Where Temple's bound loses for ¹Σg⁺, ³Σu⁺ and ¹Σu⁺ in Li₂He₂⁸⁺ (line, R = 1 bohr)

Two electrons move in the continuum around fixed nuclei: He(1), Li(1), Li(2) and He(2) lie on a line in that order, with spacing R, where R = 1. In atomic units Ĥ = h₁ + h₂ + 1/r₁₂, with h = −∇²/2 − 2/r_He(1) − 3/r_Li(1) − 3/r_Li(2) − 2/r_He(2). Energies omit the nuclear repulsion, 2·6/1 + 9/1 + 2·6/2 + 4/3 ≈ 28.333. The point group is D∞h, of whose rotations about the z axis only multiples of 45° are used to sort the states. In each of the sectors ¹Σg⁺ (totally symmetric), ³Σu⁺ (transforming like z) and ¹Σu⁺, the levels are E₀ ≤ E₁ ≤ …, with each multiplet counted once. How is a trial function's residual spread over kinetic energy, and what does weighting it gain?

Bounds are rounded outwards (lower ones and ρ down, upper ones up), and gaps and percentages come from the printed numbers. Gaps, w and w·m are rounded up, and shares of ‖r‖² down.

Certified lower bounds on the levels of h include −11.086 (1σg), −9.520 (1σu), −6.794 (2σg) and −6.147 (2σu). Their sums bound the levels of Ĥ, as the repulsion is positive. Bazley's projection, 1/r₁₂ ≥ (Q r₁₂ Q)⁻¹ with Q spanned by the pairs of 31 orbitals, restores part of it:

sector | some low configurations without repulsion | Bazley's E₀ ≥ | Bazley's E₁ ≥
¹Σg⁺ | (1σg)² −22.172, (1σu)² −19.040, 1σg 2σg −17.880 | −20.819 | −17.803
³Σu⁺ | 1σg 1σu −20.606, 1σg 2σu −17.233, 1σu 2σg −16.314 | −19.731 | −16.520
¹Σu⁺ | 1σg 1σu −20.606, 1σg 2σu −17.233, 1σu 2σg −16.314 | −18.968 | −16.419

For a normalized ψ of K symmetrized correlated Gaussians, λ = ⟨Ĥ⟩ is an upper bound and r = (Ĥ − λ)ψ is the residual. If λ < ρ ≤ E₁, then (Ĥ − E₀)(Ĥ − ρ) ≥ 0, which gives Temple's E₀ ≥ λ − ‖r‖²/(ρ − λ). Even with half its kinetic energy, h is certified to stay above −17.2. So with T the electrons' kinetic energy and any s > 0, Ĥ + c ≥ (T + s)/2 for c = 34.4 + s/2. Dividing the product by Ĥ + c discounts the residual's short wavelengths, and gives the weighted bound E₀ ≥ λ − μ(ρ + c)/(ρ − λ) for a certified μ ≥ 2⟨r|(T + s)⁻¹|r⟩. Both norms are rounded up far enough to cover the rounding of λ.

Both norms come from m(t) = ⟨r|exp(−tT)|r⟩, in which kinetic energies above about 1/t are damped: ‖r‖² = m(0), and μ must be at least 2∫exp(−st)m(t)dt over t > 0. That integrand is convex, so trapezoids overestimate it, and any μ ≥ Σ w·m will do. The weight w is exp(−st) times the lengths of the intervals beside t, with 2/s for the unbounded one. Each sector's first table has m for several bases, and that sum for the largest, all rounded up. Its second compares some smaller bases' gaps with their error, estimated by the height δ of their λ above the best one.

¹Σg⁺ has ρ = −17.803, s = 5 and c = 36.9:

t | m, K = 16 | m, K = 64 | m, K = 256 | w | w·m
0 | 11.9 | 2.29 | 0.397 | 1.00×10⁻⁶ | 3.97×10⁻⁷
1×10⁻⁶ | not computed | not computed | 0.0196 | 5.00×10⁻⁶ | 9.80×10⁻⁸
5×10⁻⁶ | not computed | not computed | 0.00625 | 1.90×10⁻⁵ | 1.19×10⁻⁷
2×10⁻⁵ | not computed | 0.256 | 0.00234 | 9.50×10⁻⁵ | 2.23×10⁻⁷
0.0001 | 3.73 | 0.0954 | 0.000742 | 0.000480 | 3.57×10⁻⁷
0.0005 | 1.63 | 0.0300 | 0.000228 | 0.00190 | 4.34×10⁻⁷
0.002 | 0.688 | 0.0104 | 8.02×10⁻⁵ | 0.00941 | 7.55×10⁻⁷
0.01 | 0.169 | 0.00253 | 1.78×10⁻⁵ | 0.0457 | 8.14×10⁻⁷
0.05 | 0.0268 | 0.000305 | 1.87×10⁻⁶ | 0.148 | 2.77×10⁻⁷
0.2 | 0.00367 | 2.79×10⁻⁵ | 1.39×10⁻⁷ | 0.203 | 2.83×10⁻⁸

The sum is at most 3.51×10⁻⁶. With μ = 3.51×10⁻⁶ and λ = −20.7445633 the gap is 3.51×10⁻⁶·19.097/2.9415633 ≤ 0.0000228, against Temple's 0.397/2.9415633 ≤ 0.135. So E₀ ∈ [−20.7445861, −20.7445633].

K | λ | δ | ‖r‖² | μ | Temple gap/δ | weighted gap/δ
4 | −20.599 | 0.146 | 31.3 | 0.266 | 77 | 12
8 | −20.700 | 0.0446 | 22.8 | 0.0966 | 176 | 14
16 | −20.734 | 0.0106 | 11.9 | 0.0250 | 383 | 15
32 | −20.7429 | 0.00166 | 5.00 | 0.00414 | 1025 | 16
64 | −20.74440 | 0.000163 | 2.29 | 0.000439 | 4776 | 17

³Σu⁺ has ρ = −16.52, s = 10 and c = 39.4:

t | m, K = 16 | m, K = 64 | m, K = 256 | w | w·m
0 | 11.3 | 2.35 | 0.375 | 1.00×10⁻⁶ | 3.75×10⁻⁷
1×10⁻⁶ | not computed | not computed | 0.0144 | 5.00×10⁻⁶ | 7.20×10⁻⁸
5×10⁻⁶ | not computed | 0.506 | 0.00440 | 1.90×10⁻⁵ | 8.36×10⁻⁸
2×10⁻⁵ | not computed | 0.226 | 0.00184 | 9.50×10⁻⁵ | 1.75×10⁻⁷
0.0001 | 2.86 | 0.0742 | 0.000690 | 0.000480 | 3.32×10⁻⁷
0.0005 | 1.23 | 0.0206 | 0.000241 | 0.00190 | 4.58×10⁻⁷
0.002 | 0.508 | 0.00725 | 8.43×10⁻⁵ | 0.00932 | 7.86×10⁻⁷
0.01 | 0.114 | 0.00177 | 1.71×10⁻⁵ | 0.0435 | 7.44×10⁻⁷
0.05 | 0.0176 | 0.000206 | 1.60×10⁻⁶ | 0.116 | 1.86×10⁻⁷
0.2 | 0.00188 | 1.80×10⁻⁵ | 1.39×10⁻⁷ | 0.0474 | 6.59×10⁻⁹

The sum is at most 3.22×10⁻⁶. With μ = 3.22×10⁻⁶ and λ = −19.7116887 the gap is 3.22×10⁻⁶·22.88/3.1916887 ≤ 0.0000231, against Temple's 0.375/3.1916887 ≤ 0.118. So E₀ ∈ [−19.7117118, −19.7116887].

K | λ | δ | ‖r‖² | μ | Temple gap/δ | weighted gap/δ
2 | −19.398 | 0.314 | 48.6 | 0.500 | 54 | 13
4 | −19.576 | 0.136 | 33.7 | 0.211 | 81 | 12
8 | −19.676 | 0.0357 | 21.3 | 0.0666 | 189 | 14
32 | −19.7106 | 0.00109 | 5.10 | 0.00242 | 1466 | 16
64 | −19.71157 | 0.000119 | 2.35 | 0.000288 | 6188 | 17

¹Σu⁺ has ρ = −16.419, s = 10 and c = 39.4:

t | m, K = 16 | m, K = 64 | m, K = 256 | w | w·m
0 | 13.9 | 2.67 | 0.375 | 1.00×10⁻⁶ | 3.75×10⁻⁷
1×10⁻⁶ | not computed | not computed | 0.0261 | 5.00×10⁻⁶ | 1.31×10⁻⁷
5×10⁻⁶ | not computed | not computed | 0.00821 | 1.90×10⁻⁵ | 1.56×10⁻⁷
2×10⁻⁵ | not computed | 0.424 | 0.00310 | 9.50×10⁻⁵ | 2.95×10⁻⁷
0.0001 | 5.38 | 0.159 | 0.00101 | 0.000480 | 4.85×10⁻⁷
0.0005 | 2.13 | 0.0461 | 0.000354 | 0.00190 | 6.73×10⁻⁷
0.002 | 0.872 | 0.0164 | 0.000140 | 0.00932 | 1.31×10⁻⁶
0.01 | 0.228 | 0.00363 | 3.54×10⁻⁵ | 0.0435 | 1.54×10⁻⁶
0.05 | 0.0406 | 0.000530 | 4.80×10⁻⁶ | 0.116 | 5.57×10⁻⁷
0.2 | 0.00420 | 5.15×10⁻⁵ | 5.58×10⁻⁷ | 0.0474 | 2.65×10⁻⁸

The sum is at most 5.55×10⁻⁶. With μ = 5.55×10⁻⁶ and λ = −18.8274510 the gap is 5.55×10⁻⁶·22.981/2.4084510 ≤ 0.0000530, against Temple's 0.375/2.4084510 ≤ 0.156. So E₀ ∈ [−18.8275040, −18.8274510].

K | λ | δ | ‖r‖² | μ | Temple gap/δ | weighted gap/δ
4 | −18.647 | 0.180 | 31.3 | 0.258 | 78 | 15
8 | −18.769 | 0.0585 | 22.7 | 0.112 | 165 | 19
16 | −18.812 | 0.0155 | 13.9 | 0.0310 | 375 | 19
32 | −18.8250 | 0.00245 | 6.70 | 0.00560 | 1137 | 22
64 | −18.82720 | 0.000251 | 2.67 | 0.000632 | 4417 | 24

At most 2.72 m(t) of ‖r‖² can lie at kinetic energies T < 1/t, so the rest lies higher. That share is shown for the largest basis, using a lower bound on its ‖r‖². The table also gives the factors by which the error and the two norms fall as K grows, and the enclosure's width relative to the ionization energy (the ion's ground energy, from a separate trial function, less this level's upper bound: −11.084 + 20.744 = 9.660 for ¹Σg⁺, −11.084 + 19.711 = 8.627 for ³Σu⁺, −11.084 + 18.827 = 7.743 for ¹Σu⁺).

sector | share of ‖r‖² | K | δ falls by | μ by | ‖r‖² by | width | seconds for the largest basis
¹Σg⁺ | 1 − 2.72·0.0196/0.395 ≥ 86% at T > 1000000 | 16 → 64 | 65 | 57 | 5.2 | 0.00024% | 72
³Σu⁺ | 1 − 2.72·0.0144/0.373 ≥ 89% at T > 1000000 | 8 → 64 | 300 | 231 | 9.1 | 0.00027% | 76
¹Σu⁺ | 1 − 2.72·0.0261/0.374 ≥ 81% at T > 1000000 | 16 → 64 | 62 | 49 | 5.2 | 0.00068% | 77